The best order of 6 unequal parallel dipoles in a linear harmonic trap

6 classical particles move on the x axis: 1 of kind A (moment q = 1, trap energy 0.5x²), 3 of kind B (moment q = 2, trap energy x²), 1 of kind C (moment q = 3, trap energy 1.5x²) and 1 of kind D (moment q = 4, trap energy 2x²). A pair at distance r adds qq′/r³. Find the order in the ground state, and enclose its energy E₀.

Bounds, including the cost of other orders, are rounded outwards (lower ones down, upper ones up), and the closest rival's energy down and its slack up. Percentages come from the printed bounds.

Clusters first. Write each trap energy as kx²/2. The k total 14, so Lagrange's identity bounds the trap energy below by Σ_pairs kk′r²/28, and each pair can be minimized alone.
pair | number | energy | best r | minimum
AB | 3 | (1/14)r² + 2/r³ | 2.112 | 0.5309
AC | 1 | (3/28)r² + 3/r³ | 2.112 | 0.7964
AD | 1 | (1/7)r² + 4/r³ | 2.112 | 1.0618
BB | 3 | (1/7)r² + 4/r³ | 2.112 | 1.0618
BC | 3 | (3/14)r² + 6/r³ | 2.112 | 1.5927
BD | 3 | (2/7)r² + 8/r³ | 2.112 | 2.1236
CD | 1 | (3/7)r² + 12/r³ | 2.112 | 3.1855
So E₀ ≥ 20.97. The sum of a triple's three such pair energies has the minimum (certified as below) ABB 2.679 (×3), ACB 3.526 (×3), ADB 4.354 (×3), ADC 5.957 (×1), BBB 4.206 (×1), BCB 5.383 (×3), BDB 6.517 (×3), BDC 8.634 (×3). Each pair lies in 4 triples, and dividing the total by 4 gives E₀ ≥ 25.86. The 15 clusters of 4, divided by 6, give 30.98. The 6 clusters of 5, divided by 4, give 35.79.

In a fixed order each pair energy is convex in x′ − x, so it lies above its tangent at trial positions, a constant force 3qq′/r⁴. The particles then decouple. With G the net force on one from the others, minimizing kx²/2 − Gx gives E ≥ E_trial − Σ (kx − G)²/(2k) for that whole order. Take ABCDBB at −3.43, −2.25, −0.98, 0.4, 1.71, 2.94. For each later particle, a row gives the distance, the pair energy and the force on that particle.
A₁ | 1.18, 1.217, 3.095 | 2.45, 0.204, 0.25 | 3.83, 0.071, 0.056 | 5.14, 0.015, 0.009 | 6.37, 0.008, 0.004
B₂ | 1.27, 2.929, 6.919 | 2.65, 0.43, 0.487 | 3.96, 0.064, 0.049 | 5.19, 0.029, 0.017
C₃ | 1.38, 4.566, 9.926 | 2.69, 0.308, 0.344 | 3.92, 0.1, 0.076
D₄ | 1.31, 3.559, 8.149 | 2.54, 0.488, 0.577
B₅ | 1.23, 2.15, 5.243
particle | G | kx | slack
A₁ | −3.414 | −3.43 | 0.00013
B₂ | −4.377 | −4.5 | 0.0038
C₃ | −3.177 | −2.94 | 0.0094
D₄ | 1.743 | 1.6 | 0.0026
B₅ | 3.308 | 3.42 | 0.0031
B₆ | 5.917 | 5.88 | 0.00034
The rows' pair energies sum to 1.515 + 3.452 + 4.974 + 4.047 + 2.15, and the trap adds 24.273. The minimum for ABCDBB is therefore in [40.391, 40.411].

trial for ABCDBB | lower | upper | gap/E₀
equal spacing 1.3 from −3.55, matched to the equilibrium | 35.8 | 40.7 | 12%
equilibrium rounded to 0.1 | 38.4 | 40.5 | 5.2%
equilibrium rounded to 0.01 | 40.391 | 40.411 | 0.049%
equilibrium rounded to 0.001 | 40.40956 | 40.40972 | 0.00040%
Measured from the final upper bound, the cluster bounds leave 48%, 36%, 23% and 11%.

The closest rival, ABDCBB, taken at −3.38, −2.19, −0.83, 0.54, 1.76, 2.98, has the unbalanced forces 0.054, −0.034, −0.247, 0.328, −0.22, 0.099, so it can't go below its energy less its slack, 40.562 − 0.042 = 40.52. Certifying all 60 orders (up to reflection) at their equilibria, in interval arithmetic, took 0.1 s. The table has the lowest 14 and the highest two.
rank | order | spacings | E, at least
1 | ABCDBB | 1.18, 1.26, 1.38, 1.31, 1.23 | 40.40971
2 | ABDCBB | 1.19, 1.36, 1.38, 1.22, 1.23 | 40.561
3 | ABBDCB | 1.17, 1.14, 1.27, 1.40, 1.36 | 40.693
4 | ABDBCB | 1.18, 1.35, 1.25, 1.19, 1.35 | 41.054
5 | ACBDBB | 1.30, 1.22, 1.26, 1.30, 1.23 | 41.161
6 | ABBCDB | 1.17, 1.14, 1.18, 1.38, 1.46 | 41.201
7 | ACDBBB | 1.31, 1.44, 1.25, 1.10, 1.22 | 41.316
8 | ABCBDB | 1.17, 1.25, 1.17, 1.26, 1.46 | 41.394
9 | BACDBB | 1.04, 1.08, 1.38, 1.30, 1.23 | 41.57
10 | BADCBB | 1.05, 1.16, 1.37, 1.21, 1.22 | 41.65
11 | ABBDBC | 1.17, 1.14, 1.26, 1.27, 1.27 | 41.85
12 | BABDCB | 1.03, 0.97, 1.26, 1.40, 1.36 | 41.96
13 | ADBCBB | 1.41, 1.27, 1.16, 1.20, 1.22 | 42.07
14 | ADCBBB | 1.41, 1.40, 1.16, 1.09, 1.21 | 42.12
59 | CBABBD | 1.23, 0.89, 0.88, 1.04, 1.29 | 47.85
60 | CBBABD | 1.24, 1.04, 0.87, 0.88, 1.28 | 47.91
The first equilibrium's energy is at most 40.40972. So 40.40971 ≤ E₀ ≤ 40.40972, and the ground state is ABCDBB. Any inequivalent order costs at least 0.15 more, about 0.37% of E₀.